Ground-state bootstrap of two coupled Kerr oscillators

Bosonic modes a and b have, with no cut-off on the number of quanta,
  H = a†²a² − 2a†a + 0.5b†²b² + 0.5(a†b†a + a†ab) − (a†b† + ab).
Bound its lowest eigenvalue E₀ on both sides.

Bounds, including derived ones, are rounded outwards (lower ones down, upper ones up). Widths and growth factors come from the printed numbers.

Means are taken in a ground state, averaged over complex conjugation, so they are real. The equations of motion are
  [a, H] = 2a†a² + 0.5b†a + 0.5ab − 2a − b†
  [b, H] = b†b² + 0.5a†a − a†
Stationarity, ⟨[O, H]⟩ = 0, gives
  O = a: 2⟨a†a²⟩ + 0.5⟨ab⟩ + 0.5⟨b†a⟩ − 2⟨a⟩ − ⟨b⟩ = 0
  O = b: ⟨b†b²⟩ + 0.5⟨a†a⟩ − ⟨a⟩ = 0
  O = a²: 4⟨a†a³⟩ + ⟨a²b⟩ + ⟨b†a²⟩ − 2⟨a²⟩ − 2⟨b†a⟩ = 0
  O = a†b: −2⟨a†b†a²⟩ + ⟨b†²ab⟩ + 0.5⟨a†a²⟩ − 0.5⟨b†ab⟩ − 0.5⟨b†²a⟩ − ⟨a²⟩ + 2⟨b†a⟩ + ⟨b²⟩ = 0
  O = ab: 2⟨a†a²b⟩ + ⟨b†ab²⟩ + 0.5⟨a†a²⟩ + 0.5⟨ab²⟩ + 0.5⟨b†ab⟩ − ⟨a†a⟩ − 2⟨ab⟩ − ⟨b†b⟩ + 0.5⟨a⟩ − 1 = 0
No operator lowers the ground energy, so ⟨O†[H, O]⟩ ≥ 0:
  O = a: −2⟨a†²a²⟩ − ⟨a†ab⟩ + 2⟨a†a⟩ + ⟨ab⟩ ≥ 0
  O = a†: 2⟨a†²a²⟩ + ⟨a†ab⟩ + 2⟨a†a⟩ − ⟨ab⟩ + ⟨b⟩ − 2 ≥ 0
  O = b: −⟨b†²b²⟩ − 0.5⟨a†ab⟩ + ⟨ab⟩ ≥ 0
  O = b†: ⟨b†²b²⟩ + 0.5⟨a†ab⟩ − ⟨ab⟩ + 2⟨b†b⟩ ≥ 0
  O = a†a: ⟨ab⟩ ≥ 0
  O = a†b: 2⟨a†²b†a²b⟩ − ⟨a†b†²ab²⟩ − 0.5⟨a†²a²b⟩ + ⟨a†b†ab²⟩ + ⟨a†a²b⟩ + 2⟨a†b†ab⟩ − ⟨b†ab²⟩ − ⟨b†²b²⟩ − ⟨a†ab⟩ + ⟨b†b²⟩ + 2⟨ab⟩ − 2⟨b†b⟩ ≥ 0

For a short certificate, H equals −7.35 + v†Gv, where the positive pivots of G's Gaussian elimination show that it is a sum of squares:
  v = (b†b, a†a, b, a, b†, a†, 1), G = [0.5, 0, −0.3863, −0.2067, 0.3863, 0.2067, −1.064; 0, 1, 0.0166, −0.3265, 0.4834, 0.3265, −1.897; −0.3863, 0.0166, 0.9546, −0.1431, 0, −0.5324, 1.19; −0.2067, −0.3265, −0.1431, 0.3707, −0.4676, 0, 0.9317; 0.3863, 0.4834, 0, −0.4676, 0.6734, 0.1431, −1.5763; 0.2067, 0.3265, −0.5324, 0, 0.1431, 0.4233, −1.2582; −1.064, −1.897, 1.19, 0.9317, −1.5763, −1.2582, 6.2533], pivots ≈ 0.50, 1.0, 0.66, 0.044, 0.0049, 0.0030, 0.064
So E₀ ≥ −7.35.

By themselves, squares O†O with O above degree 2 add nothing, since their leading terms can't cancel. They count in the rows that impose both ⟨O†O⟩ ≥ 0 and ⟨O†[H, O]⟩ ≥ 0. The table has the least and greatest ⟨H⟩ that the constraints allow, for all O up to a degree, from exactly checked semidefinite duals. The width between them is relative to 2.05, the best upper bound's gain over the best coherent state, whose energy is about −4.879.

constraints | free moments | lower | upper | width | seconds
squares only | 37 | −6.954 | none | — | 0.03
both, degree 2 | 52 | −6.952 | −3.10 | 1.9 | 0.09
both, degree 3 | 121 | −6.93218 | −6.893 | 0.019 | 2
both, degree 4 | 229 | −6.93176340 | −6.931748 | 7.5×10⁻⁶ | 23

A trial state with 30 oscillator states a mode gives E₀ ≤ −6.93176327. With constraints left out at degree 3, each bound's distance from the opposite end of the best interval, [−6.93176340, −6.93176327], grows by the factor in brackets:

restriction | lower | upper
O above degree 2 only annihilates | −6.946 (×34) | −4.57 (×61)
O above degree 2 has at most one creation operator | −6.9389 (×17) | −5.98 (×25)
no O above degree 2 mixes modes | −6.9371 (×13) | −5.64 (×33)
⟨O†[H, O]⟩ ≥ 0 only to degree 2, stationarity kept | −6.9349 (×7.5) | −6.18 (×19)
⟨O†O⟩ only to degree 2 | −6.9413 (×23) | −6.62 (×8.0)

With ⟨H⟩ at most the trial state's energy, the constraints bound other means, beside uncertified values.

mean of | certified at degree 3 | an optimum with squares only
a†a | [2.5632, 2.5658] | 2.56
b†b | [2.1369, 2.1384] | 2.14
a†²a² | [4.7408, 4.7507] | 4.71
a† + a | [−2.7104, −2.7067] | −2.68
a†² + a² | [2.3280, 2.3315] | 2.25
a†b + b†a | [3.0780, 3.0824] | 3.01
a†b† + ab | [4.6946, 4.6993] | 4.69
a†b†ab | [6.0109, 6.0183] | 6.01

The best coherent state, rounded to a = −1.5 and b = −1.4, gives E₀ ≤ −4.866. On the Fock states |2, 1⟩, |2, 2⟩, |2, 3⟩, |3, 2⟩, |3, 3⟩,
  H = [−2, √2, 0, −√6, 0; √2, −1, √3, 0, −3; 0, √3, 1, 0, 0; −√6, 0, 0, 1, 1.5√3; 0, −3, 0, 1.5√3, 3],
and the vector (1, −0.91, 0.27, 0.66, −0.56) gives E₀ ≤ −4.9. The ratio ⟨a†²a²⟩/⟨a†a⟩² is in [0.7201, 0.7231], so the number distribution is narrower than Poisson's. The covariance of a†a and b†b is positive, in [0.524, 0.541].